Bose–Hubbard model on the square lattice with diagonals at fixed chemical potential: moment bootstrap

Each site of the infinite square lattice with diagonals (both diagonals of every square are bonds) holds any number of bosons, n = b†b. A site has 4 side bonds and 4 diagonal bonds.
H = −Σ_side (b_i†b_j + h.c.) − 2 Σ_diagonal (b_i†b_j + h.c.) + 8 Σ n_i(n_i − 1) − 4 Σ n_i.
Bound e, the lowest energy per site over all particle numbers.

Bounds and proved ranges are rounded outwards (lower ends down, upper ends up). Gaps come from the rounded bounds.

For a first lower bound, dropping (b_i − b_j)†(b_i − b_j) ≥ 0 from every bond leaves 8n(n − 1) − 16n on each site. For n = 0, 1, 2, … this convex function starts 0, −16, −16, 0, so e ≥ −16.

Trial states give the upper bounds −10.94 from a mean-field product with ⟨n⟩ = 1.27 and |⟨b⟩| = 1.06; −10.99 from a product of clusters of 4 and 2 sites.

The bootstrap works with the moments of a large periodic lattice's ground state, which stays a ground state when averaged over the space group, complex conjugation and the global phase. Let 1 be a neighbour of site 0 across a side bond and 2 be a neighbour across a diagonal bond, and average over the choices. Then
e = −4⟨n⟩ + 8⟨b†²b²⟩ − 4⟨b₀†b₁⟩ − 8⟨b₀†b₂⟩.
Minimizing this under constraints that the ground state obeys gives a lower bound. For any operators O, the matrix ⟨O†O′⟩ is positive (positivity), and ⟨[H, O]⟩ = 0 (stationarity). As no O can lower the energy, the matrix G(O, O′) = ½⟨O†[H, O′] + O′†[H, O]⟩ is positive too (stability). For example,
G(b, b) = 4⟨n⟩ − 16⟨b†²b²⟩ + 4⟨b₀†b₁⟩ + 8⟨b₀†b₂⟩
G(b†, b†) = −4 + 28⟨n⟩ + 16⟨b†²b²⟩ − 4⟨b₀†b₁⟩ − 8⟨b₀†b₂⟩
G(n, n) = 4⟨b₀†b₁⟩ + 8⟨b₀†b₂⟩
G(b², b²) = −8⟨b†²b²⟩ − 32⟨b†³b³⟩ + 8⟨b₀†²b₀b₁⟩ + 16⟨b₀†²b₀b₂⟩
G(b†b², b†b²) = −12⟨b†²b²⟩ − 44⟨b†³b³⟩ − 16⟨b†⁴b⁴⟩ + 8⟨b₀†²b₀b₁⟩ + 16⟨b₀†²b₀b₂⟩ + 4⟨b₀†³b₀²b₁⟩ + 8⟨b₀†³b₀²b₂⟩
G(b†², b†²) = 16 + 224⟨n⟩ + 200⟨b†²b²⟩ + 32⟨b†³b³⟩ − 16⟨b₀†b₁⟩ − 32⟨b₀†b₂⟩ − 8⟨b₀†²b₀b₁⟩ − 16⟨b₀†²b₀b₂⟩
G(b, b†b²) = −12⟨b†²b²⟩ − 16⟨b†³b³⟩ + 4⟨b₀†²b₀b₁⟩ + 8⟨b₀†²b₀b₂⟩

The first rung is positivity for the operators 1, b₀², b₀³, and b, b† and n on site 0 and its 8 neighbours. Later rungs add stationarity and stability, which grow with the moments in use, and these groups of operators with their adjoints (not counting any that the first rung has):
hops (16 operators): b_i†b_j, n_j on bonds at site 0
far (32 operators): b within two steps
cubics (82 operators): b_i, n_i b_i, n_i b_j, b_i†b_j² on the hops' bonds
pairs (33 operators): b_i², b_i b_j there
quartics (49 operators): b_i†²b_i², b_i†²b_i b_j, n_i n_j there
integers: ⟨O†(n₀ − m)(n₀ − m − 1)O′⟩ is positive, for m = 0…3 and O of degree 2 or less
Each dual certificate is checked in interval arithmetic. Its residual is controlled by a priori bounds ⟨b†ᵏbᵏ⟩ ≤ 2.0, 2.0, 2.2, 2.8, … for k = 1, 2, …, which follow from G(bᵏ, bᵏ) ≥ 0.

Each row keeps the earlier constraints. Where there was a choice, the first column shows the gap that each candidate would leave, and the best was taken. Gaps to −10.99 are relative to the size of the best trial state's hopping energy, which is 13.4.
gap if added | added | moments | largest matrix | e ≥ | gap | seconds (other candidates excluded)
– | first rung | 13 | 10 | −18.01 | 52% | 0.03
– | stationarity and stability | 22 | 10 | −18.01 | 52% | 0.02
hops 9.3%, far 52%, cubics 10%, pairs 52%, quartics 36%, integers 37% | hops | 165 | 26 | −12.24 | 9.3% | 0.1
far 9.3%, cubics 5.5%, pairs 6.3%, quartics 4.6%, integers 9.3% | quartics | 446 | 75 | −11.60 | 4.6% | 0.8
far 4.6%, cubics 4.0%, pairs 4.6%, integers 4.5% | cubics | 1184 | 75 | −11.53 | 4.0% | 7
far 3.1%, pairs 4.0%, integers 4.0% | far | 1524 | 75 | −11.41 | 3.1% | 12
pairs 3.1%, integers 3.1% | pairs | 1524 | 75 | −11.41 | 3.1% | 11
– | integers | 1524 | 75 | −11.41 | 3.1% | 11
The last rung has 128 stationarity equations. Its gap is 6.5% without stability, 5.5%* without quartics, 4.6% without hops, 4.4% without cubics, 4.0% without far and still 3.1% without any one of stationarity, pairs or integers. An asterisk means that the solver stalled short of the optimum, and the entry is the best that was certified with those constraints or some of them.

Some optimal moments of the first and last rungs follow. They are uncertified, and quantities at an optimum use their unrounded values. Extremizing a moment on the last rung, with the energy held below the best trial state's, proves a range for it. A dash marks a first-rung moment that isn't in e, or a range that wasn't calculated.
moment | first rung | last rung | proved range
⟨n⟩ | 1.50 | 1.28 | 1.20 to 1.35
⟨b†²b²⟩ | 0.75 | 0.92 | 0.77 to 1.04
⟨b₀†b₁⟩ | 1.50 | 1.13 | 0.95 to 1.19
⟨b₀†b₂⟩ | 1.500 | 1.138 | –
⟨n₀n₁⟩ | – | 1.599 | –
⟨b†³b³⟩ | – | 0.346 | –
At the last optimum, G(b, b†b²)² ≤ G(b, b) G(b†b², b†b²) reads 3.30² ≤ 4.06 × 5.96. The density is strictly between 1 and 2, which excludes a Mott insulator of integer filling. In all, −11.41 ≤ e ≤ −10.99. Fitted to the last rung's moments, the operator A ≈ b₀ + 0.62n₀b₀ − 0.12 Σ_side b_j − 0.25 Σ_diagonal b_j + 0.013n₀ Σ_side b_j + 0.022n₀ Σ_diagonal b_j − 0.025 Σ_side n_j b_j − 0.046 Σ_diagonal n_j b_j has ⟨A†A⟩ = 0.00060 before rounding, against 1.3 for its first term alone, so its square is a nearly tight constraint.

With stationarity, stability, hops, quartics and cubics added, at other chemical potentials:
coefficient of Σ n | e ≥ | trial state's e | ⟨n⟩
4 | −3.38 | −3.01 | 0.58 to 0.83
0 | −6.91 | −6.44 | 0.87 to 1.11
−8 | −17.22 | −16.61 | 1.42 to 1.64
−12 | −23.95 | −23.28 | 1.68 to 1.90